The monomer–dimer gas on the martini lattice with two types of bond

The infinite martini lattice has sites A, B, C and D in each cell (r₁,r₂). With a bare letter meaning cell 0, the bonds of type 1 are the translates of A–B, A–C and B–C; those of type 2 are the translates of A–D(0,−1), B–D(−1,0) and C–D. Dimers cover bonds, no two sharing a site, with activity 2z on type 1 and z on type 2, where z = 1/2. Bound the pressure p = lim (ln Z)/N per site.

Bounds are rounded outwards (lower ones down, upper ones up). Gaps and percentages come from the printed numbers.

By Heilmann–Lieb the matching polynomial's roots are real, with squares x ≤ 4×4 = 16, as a path continues along bonds of total weight at most 4. So p is the mean of g(x) = ½ ln(1 + (1/2)x), whose derivatives alternate in sign. By Godsil, ⟨xᵏ⟩ counts closed walks of length 2k on the tree of self-avoiding paths, each outward step weighted by its activity over z.

From A, B or C, the paths of 1, 2, … steps weigh 5, 14, 24, 72, 192, and the closed walks of 2, 4, … steps 5, 5² + 2×2×3 + 2 = 39, 5³ + 2×5×14 + 2×2×3² + 2² + 24 = 329, then 2883 and 25973.
From D, the paths of 1, 2, … steps weigh 3, 12, 36, 48, 144, and the closed walks of 2, 4, … steps 3, 3² + 3×4 = 21, 3³ + 2×3×12 + 3×4² + 36 = 183, then 1689 and 15939.
With one ring of 3 bonds per cell, of total weight 8, the mean first departs from that on the tree of all non-reversing paths at k = 3: 609/2 − 6×8/4 = 585/2.

For k = 0, 1, …, the moments mₖ = ⟨xᵏ⟩ begin 1, 9/2, 69/2, 585/2, 5169/2, 46929/2, 435189/2, 4105929/2. The means of (16 − x)xᵏ begin 23/2, 75/2, 519/2, 4191/2, 35775/2, 315675/2.

A Gauss, Radau or Lobatto rule replaces the spectrum by a few weighted nodes with the same moments up to order K, fixing none, one or both ends of x's range as nodes. The others are the roots of a polynomial that is orthogonal under the weight which vanishes at those ends. The rule integrates a Hermite interpolant of g, whose remainder has one sign, so rules with a node at 0 give lower bounds and the others upper bounds.
K = 1: Lobatto gives (23/32) g(0) + (9/32) g(16), so p ≥ 0.308.
   Gauss gives g(9/2), so p ≤ 0.590.
K = 2: Radau gives (19/46) g(0) + (27/46) g(23/3), so p ≥ 0.462.
   Radau gives (529/586) g(75/23) + (57/586) g(16) ≈ 0.437 + 0.107, so p ≤ 0.544.
K = 3: Lobatto gives (263/692) g(0) + 0.5968 g(173/25) + (21/908) g(16) ≈ 0 + 0.446 + 0.025, so p ≥ 0.471.
   Gauss, from the roots of 19x² − 183x + 168, gives 0.5417 g(1.028) + 0.45832 g(8.6039) ≈ 0.1123 + 0.3823, so p ≤ 0.495.
K = 4: Radau, from the roots of 14x² − 171x + 401, gives (229/802) g(0) + 0.33400 g(3.1653) + 0.38046 g(9.0490) ≈ 0 + 0.15845 + 0.32514, so p ≥ 0.4835.
   Radau, from the roots of 526x² − 4789x + 3747, gives 0.51294 g(0.86451) + 0.4815 g(8.240) + 0.005560 g(16) ≈ 0.09214 + 0.39318 + 0.00611, so p ≤ 0.4915.
K = 5: Lobatto, from the roots of 1249x² − 14111x + 27854, gives 0.2587 g(0) + 0.32262 g(2.5490) + 0.41675 g(8.7488) + 0.001973 g(16) ≈ 0 + 0.13256 + 0.35041 + 0.00217, so p ≥ 0.4851.
   Gauss, from the roots of 229x³ − 3667x² + 14938x − 7692, gives 0.4485 g(0.6000) + 0.28086 g(5.8607) + 0.2706 g(9.552) ≈ 0.05884 + 0.19221 + 0.23728, so p ≤ 0.4884.
K = 6: Radau, from the roots of 641x³ − 11713x² + 59507x − 63023, gives 0.1880 g(0) + 0.3111 g(1.430) + 0.3058 g(6.947) + 0.1951 g(9.896) ≈ 0 + 0.0839 + 0.2291 + 0.1739, so p ≥ 0.4869.
   Radau, from the roots of 57637x³ − 868521x² + 3264219x − 1548291, gives 0.43402 g(0.5526) + 0.24618 g(5.241) + 0.31925 g(9.275) + 0.00055174 g(16) ≈ 0.0529 + 0.1584 + 0.2761 + 0.0006, so p ≤ 0.4880.

Gaps are relative to the last row's midpoint, p ≈ 0.487, and some odd K are skipped.
K | p ≥ | p ≤ | gap/p
6 | 0.4869 | 0.4880 | 0.23%
7 | 0.48701 | 0.48735 | 0.070%
8 | 0.48713 | 0.48728 | 0.031%
10 | 0.487193 | 0.487211 | 0.0037%
12 | 0.4871980 | 0.4872012 | 0.00066%
14 | 0.48719892 | 0.48719929 | 7.6×10⁻⁵%
These rules and 15 exact moments took 0.1 s. The Mayer series begins 9/8 − 69/32 + 195/32 − 5169/256 ≈ −15.13, with growing terms. At K = 8, knowing only x ≤ 32 gives p ≤ 0.48732, and having no ceiling p ≤ 0.48735, which multiply the gap by 1.3 and 1.5.

The covered share of the sites is ρ = ⟨zx/(1 + zx)⟩. Its derivatives in x alternate too, and the rules without the top node are Padé approximants. These are the first few.
ρ ≤ 9z/(2 + 9z) ≤ 0.6924
ρ ≥ 27z/(6 + 46z) ≥ 0.4655
ρ ≤ (171z + 336z²)/(38 + 366z + 336z²) ≤ 0.5558
ρ ≥ (126z + 573z²)/(28 + 342z + 802z²) ≥ 0.5162
ρ ≤ (2061z + 17202z² + 15384z³)/(458 + 7334z + 29876z² + 15384z³) ≤ 0.5367
K = 14 gives 0.5310768 ≤ ρ ≤ 0.5310812. The Bethe approximation, which ignores rings, gives p ≈ 0.4931, and that lies 1.2% of p above the upper bound.